A renormalized lower bound for the spin-1 XXZ chain with single-ion anisotropy and a Dzyaloshinskii–Moriya term

Each site n ∈ ℤ has a spin Sₙ of length 1 (ħ = 1), and

H = Σₙ [SˣₙSˣₙ₊₁ + SʸₙSʸₙ₊₁ + 1.5 SᶻₙSᶻₙ₊₁ + 0.25 (Sᶻₙ)² + 0.5 (SᶻₙSˣₙ₊₁ − SˣₙSᶻₙ₊₁)].

Bound the ground-state energy per site, e, by consistent marginals that a matrix-product tensor compresses.

Bounds are rounded outwards (lower ones down, upper ones up). Gaps come from the printed numbers.

Turning every second spin by π about y makes the summand −SˣₙSˣₙ₊₁ + SʸₙSʸₙ₊₁ − 1.5 SᶻₙSᶻₙ₊₁ + 0.25 (Sᶻₙ)² − 0.5 SᶻₙSˣₙ₊₁ + 0.5 SˣₙSᶻₙ₊₁, and all below is in that frame. Take the matrix-product state with A(+) = [[9, 0], [0, 0]], A(0) = [[0, −5], [−5, 0]] and A(−) = [[0, −1], [1, 5]]. On the entries 11, 12, 22 of a symmetric M, its transfer map M → ΣAMAᵀ is [[81, 0, 26], [0, 24, −5], [26, 10, 25]], with leading eigenvalue 91.11. Contracting with the left and right fixed points [[0.720, 0.021], [0.021, 0.280]] and [[0.720, −0.021], [−0.021, 0.280]] (shown rounded) gives ⟨SˣₙSˣₙ₊₁⟩ = 0.3078, ⟨SʸₙSʸₙ₊₁⟩ = −0.3105, ⟨SᶻₙSᶻₙ₊₁⟩ = 0.6916, ⟨(Sᶻₙ)²⟩ = 0.8147, ⟨SᶻₙSˣₙ₊₁⟩ = 0.0609 and ⟨SˣₙSᶻₙ₊₁⟩ = −0.0609, so e ≤ −1.512. Bond dimension χ = 48 gives e ≤ −1.585. The best product state found has −1.250, which puts the correlation energy at about 0.335. Gaps to −1.585, in brackets below, are fractions of that.

Minimizing the energy over density matrices of a window whose left and right marginals agree gives e ≥ −2.298 on 2 sites (213%), −1.699 on 3 (34%), −1.692 on 4 (32%) and −1.622 on 5 (11%), the last in 13 s.

Beyond four sites, keep only ω = (1⊗W⊗1)ρ(1⊗W⊗1)ᵀ, of side 9χ², where W sends the inner spins to the product of their matrices: ++ → [[81, 0], [0, 0]], +0 → [[0, −45], [0, 0]], +− → [[0, −9], [0, 0]], 0+ → [[0, 0], [−45, 0]], 00 → [[25, 0], [0, 25]], 0− → [[−5, −25], [0, 5]], −+ → [[0, 0], [9, 0]], −0 → [[5, 0], [−25, −5]], −− → [[−1, −5], [5, 24]], and so on. If R and L multiply in one more spin's matrix on the right and on the left, the next length's ω′ ⪰ 0 has tr_right ω′ = (1⊗R)ω(1⊗R)ᵀ and tr_left ω′ = (L⊗1)ω(L⊗1)ᵀ. The true state meets all these conditions whatever the tensor, so each entry below is a lower bound on e. A column ends when it stalls, closes the gap or grows costly.

sites | side of ρ | the tensor above | a χ = 3 tensor with energy −1.526
6 | 729 | −1.624 (12%), 0.4 s | −1.621 (11%), 3 s
8 | 6561 | −1.617 (9.6%), 0.6 s | −1.608 (6.9%), 6 s
12 | 3¹² | −1.615 (9.0%), 1 s | −1.602 (5.1%), 11 s
16 | 3¹⁶ | −1.615 (9.0%), 1 s | −1.601 (4.8%), 18 s
24 | 3²⁴ | not run | −1.601 (4.8%), 37 s

Compression leaves a gap of 0.016 at best in this table, 2.3 times smaller than the 0.037 of five full sites. A random χ = 2 tensor gives −1.668 (25%) on 12 sites. Altogether −1.601 ≤ e ≤ −1.585. The lower bound comes from the table's entry for 24 sites and χ = 3, and the upper from the state with χ = 48, by separate certificates that are not printed.

uncertified mean, in the turned frame | optimum on 24 sites, χ = 3 | a trial state of large χ
SˣₙSˣₙ₊₁ | 0.4203 | 0.4067
SʸₙSʸₙ₊₁ | −0.3643 | −0.3536
SᶻₙSᶻₙ₊₁ | 0.5481 | 0.5582
(Sᶻₙ)² | 0.7392 | 0.7473
SᶻₙSˣₙ₊₁ | 0.1787 | 0.1743
SˣₙSᶻₙ₊₁ | −0.1787 | −0.1743